Barta's bound for the XXZ model on a strip of 9 edge-sharing triangles

For 11 spins 1/2, H = Σ (−SᵢˣSⱼˣ − SᵢʸSⱼʸ + 2 SᵢᶻSⱼᶻ) over 19 bonds: the path 1–2–…–11, 1–3, 2–4, 3–5, 4–6, 5–7, 6–8, 7–9, 8–10, 9–11. Bound the lowest energy E with total Sᶻ = 1/2, and the step from E to the lowest energy with Sᶻ = 3/2.

Bounds are rounded outwards (lower ones down, upper ones up) unless marked “about”, and the stars' minima are rounded down. Errors and the step's range come from the printed bounds.

Every exchange element is −1/2, though the graph has odd loops, so E ≥ min Hψ/ψ for any ψ > 0 on the 462 configurations with 5 spins down. If a counts antiparallel bonds, ψ = 1 has Hψ/ψ = 9.5 − 1.5a. As a is at most 14 and averages 19×2×5×6/(11×10) = 114/11, −11.5 ≤ E ≤ −6.045.

Take ψ = tᵃ with t = 1.36. Exchanging an antiparallel bond's spins adds −½t^(the change in a) to the diagonal energy. The worst configuration at each a:
a | configurations | down spins of the worst | Hψ/ψ
14 | 7 | {1,4,5,8,9} | −4.5 − ½(1 + 4t⁻¹ + 9t⁻²) ≥ −8.904
13 | 40 | {1,4,5,9,10} | −3.5 − ½(t + 5 + 3t⁻¹ + 4t⁻²) ≥ −8.865
12 | 88 | {1,4,6,8,11} | −2.5 − ½(2t² + 6 + 4t⁻¹) ≥ −8.821
11 | 114 | {2,3,7,8,9} | −1.5 − ½(4t² + 3t + 2 + t⁻¹ + t⁻²) ≥ −8.878
10 | 78 | {2,4,6,8,10} | −0.5 − ½(6t² + 4t) ≥ −8.769
9 | 68 | {1,2,7,8,9} | 0.5 − ½(t⁴ + t³ + 4t² + 3t) ≥ −8.208
8 | 28 | {1,6,7,8,9} | 1.5 − ½(2t⁴ + t³ + 3t² + 2t) ≥ −7.314
7 | 22 | {1,7,8,9,10} | 2.5 − ½(2t⁴ + 3t² + 2t) ≥ −5.056
6 | 9 | {4…8} | 3.5 − ½(2t⁴ + 2t³ + 2t²) ≥ −4.287
5 | 6 | {2…6} | 4.5 − ½(2t⁴ + 2t² + t) ≥ −1.451
3 | 2 | {1…5} | 6.5 − ½(2t⁴ + t²) ≥ 2.154
So E ≥ −8.904. Raising t worsens the row a = 11, and lowering it a = 14. Numerically, those values of a hold 14% and 17% of the true state's weight.

For comparison, a star of d bonds with Sᶻ = m has its lowest level at −Δ/4 − ½√((d+1)²/4 + (Δ² − 1)m²) if |m| ≤ (d − 1)/2, where Δ = 2 is the zz coupling. Its polarized states, at Δd/4, lie higher. H is half the sum of the stars of 2, 3 and 4 bonds around every site, with the minima −0.5 − ½√(1.5² + 3×0.5²), −0.5 − ½√(2² + 3×1²) and −0.5 − ½√(2.5² + 3×1.5²), so E ≥ ½(−2×1.367 − 2×1.823 − 7×2.303) = −11.2505.

The eigenvector certifies −8.10736 ≤ E ≤ −8.10735. Barta's and Rayleigh's bounds, each optimized, with parameters counted after symmetry and errors relative to that upper end:
  tᵃ (1 parameter): −8.893 (9.7%) and −7.913 (2.4%)
  a factor per bond and site (15 parameters): −8.624 (6.4%) and −7.997 (1.4%)
  + pairs at distance 2 (23 parameters): −8.356 (3.1%) and −8.1002 (0.088%)
  + all pairs (29 parameters): −8.306 (2.5%) and −8.1015 (0.072%)
Rayleigh's best t is about 1.590, and at its unrounded value Barta's bound is about −12.3.

With 4 spins down, such functions give [−7.192, −6.9862]. So by them alone the step lies between −7.192 + 8.1015 = 0.9095 and −6.9862 + 8.306 = 1.3198. That sector's eigenvector certifies [−6.99090, −6.99089], and the two eigenvectors narrow the difference to [1.11645, 1.11647].